Magnetization steps of spins 1/2 on an 11-site fragment of the body-centred cubic lattice

All 11 sites have spin s = 1/2. H = Σ J Sᵢ·Sⱼ over 16 bonds:
J = 1 on 1–3, 1–4, 1–5, 2–4, 2–5, 3–6, 3–7, 4–7, 5–7, 6–8, 6–9, 7–8, 7–9, 7–10, 8–11, 9–11
Bound the lowest energy E(S) of each total spin. With M the total Sᶻ, which M are provably the ground state's in H − hM?

Bounds on E(S) are rounded outwards (lower ones down, upper ones up), and the largest ε is rounded up. Gaps, steps and percentages come from the printed numbers.

The polarized state has E(11/2) = 16×0.25 = 4. A magnon Σ uᵢS⁻ᵢ lowers this by ε if εuᵢ = Σⱼ J sⱼ(uᵢ − uⱼ). Here Σⱼ J sⱼ is 1.5 on {1,3,4,5,6,8,9}, 1 on {2,11}, 3 on {7} and 0.5 on {10}, which leads to ε(ε − 3/2)²(ε³ − 4ε² + (17/4)ε − 1)(ε⁵ − 9ε⁴ + 29ε³ − (83/2)ε² + (413/16)ε − 11/2) = 0. The largest ε is just under 3.7897. Magnons are bosons whose hard cores and SᶻSᶻ repulsion (J > 0) only raise the energy, so E(11/2 − k) ≥ 4 − 3.7897k, and ε is the saturation field.

For S = 5/2, split H − (20/13)M into solvable pieces, whose minima add up to a lower bound. S(A) sums the spins on the sites A, and a ⊗ b → c gives the sizes of two spins and of their sum. M′ is a piece's own M:
  (7/13) S₁·S₃ − (7/13)M′ is least at 1/2 ⊗ 1/2 → 0: (7/13)×(−3/4) − (7/13)×0 = −21/52; likewise S₃·S₆
  (7/13) S₂·S₄ − (7/13)M′ is least at 1/2 ⊗ 1/2 → 0: (7/13)×(−3/4) − (7/13)×0 = −21/52; likewise S₂·S₅, S₈·S₁₁ and S₉·S₁₁
  (6/13) S₇·S₁₀ − (6/13)M′ is least at 1/2 ⊗ 1/2 → 0: (6/13)×(−3/4) − (6/13)×0 = −9/26
  (1/13) S₁·S(3,4,5) is least at 1/2 ⊗ 3/2 → 1: (1/13)×(−5/4) = −5/52; likewise S₆·S(3,8,9)
  (3/13) S₃·S(1,6,7) is least at 1/2 ⊗ 3/2 → 1: (3/13)×(−5/4) = −15/52
  (1/13) S₇·S(4,5,8,9,10) is least at 1/2 ⊗ 5/2 → 2: (1/13)×(−7/4) = −7/52
  (6/13) S₇·S(3,4,5,8,9,10) is least at 1/2 ⊗ 3 → 5/2: (6/13)×(−2) = −12/13
  (6/13) S(1,2)·S(4,5) − (6/13)M′ is least at 1 ⊗ 1 → 0: (6/13)×(−2) − (6/13)×0 = −12/13; likewise S(6,11)·S(8,9)
  (2/13) S(1,7)·S(3,4,5) − (3/13)M′ is least at 1 ⊗ 3/2 → 1/2: (2/13)×(−5/2) − (3/13)×(1/2) = −1/2; likewise S(6,7)·S(3,8,9)
  (4/13) S(1,7)·S(4,5) − (4/13)M′ is least at 1 ⊗ 1 → 0: (4/13)×(−2) − (4/13)×0 = −8/13; likewise S(6,7)·S(8,9)
Bonds in several pieces get their full J: 7/13 + 3/13 + 2/13 + 1/13 = 1 on 1–3; 6/13 + 4/13 + 2/13 + 1/13 = 1 on 1–4, 4–7; 7/13 + 6/13 = 1 on 2–4; 6/13 + 3/13 + 2×2/13 = 1 on 3–7; 2×6/13 + 1/13 = 1 on 7–10 (and bonds equivalent by symmetry). The pieces' fields total 7/13 + 6/13 + 4/13 + 3/13 = 20/13 on 1, 4, 5, 6, 8, 9; 2×7/13 + 6/13 = 20/13 on 2, 11; 2×7/13 + 2×3/13 = 20/13 on 3; 6/13 + 2×4/13 + 2×3/13 = 20/13 on 7; 6/13 on 10. The field missing on single spins costs at most (14/13)×(1/2) = 7/13. The sum is −2×21/52 − 4×21/52 − 9/26 − 2×5/52 − 15/52 − 7/52 − 12/13 − 2×12/13 − 2×1/2 − 2×8/13 − 7/13 = −116/13, so at M = S, E(S) ≥ −116/13 + (20/13)S.

A moment bound minimizes ⟨H⟩ requiring only ⟨O†O⟩ ≥ 0 for spin polynomials O of a given degree (at degree 3, scalars and vectors on connected sites), and that S² acts as S(S+1) in the moments used. From degree 2 it also uses two facts about a sector's lowest state: ⟨[H, Sᵢ·Sⱼ×Sₖ]⟩ = 0, and ⟨[O, [H, O]]⟩ ≥ 0 for O = Σ c Sᵢ·Sⱼ. At S = 5/2 the sizes are 22 (<0.1 s), 278 (0.2 s) and 615 (0.7 s) moments. Certified bounds on E(S), with the pieces retuned for each S:
S | multiplets | magnons ≥ | pieces ≥ | degree 1 ≥ | degree 2 ≥ | degree 3 ≥ | trial ≤
9/2 | 10 | 0.210 | 0.117 | −6.870 | 0.210 | 0.210 | 0.211
7/2 | 44 | −3.580 | −2.889 | −8.928 | −2.219 | −2.182 | −2.178
5/2 | 110 | −7.370 | −5.077 | −10.433 | −4.149 | −4.100 | −4.085
3/2 | 165 | −11.159 | −6.286 | −11.437 | −5.400 | −5.329 | −5.314
1/2 | 132 | −14.949 | −6.500 | −12.001 | −6.097 | −6.089 | −6.087

Relative to the spectrum's width, about 4 + 6.087 = 10.087, the worst gaps to the trial energies are 88% for magnons (at S = 1/2), 9.8% for pieces (at S = 5/2), 70% for degree 1 (at S = 9/2), 0.85% for degree 2 (at S = 3/2) and 0.15% for degree 3 (at S = 3/2).

M = S is lowest wherever its trial energy − hS is below the lower bound − hS′ of every other spin S′. That proves these steps below saturation:
  M = 1/2 between h = 0 and −5.329 + 6.087 = 0.758
  M = 3/2 between h = −5.314 + 6.089 = 0.775 and −4.1 + 5.314 = 1.214
  M = 5/2 between h = −4.085 + 5.329 = 1.244 and −2.182 + 4.085 = 1.903
  M = 7/2 between h = −2.178 + 4.1 = 1.922 and 0.21 + 2.178 = 2.388
  M = 9/2 between h = 0.211 + 2.182 = 2.393 and 4 − 0.211 = 3.789
The widest of these, at 9/11 of the full M, spans 37% of the saturation field. The graph is bipartite, so Lieb–Mattis gives S = 1/2 at h = 0 without any numerics.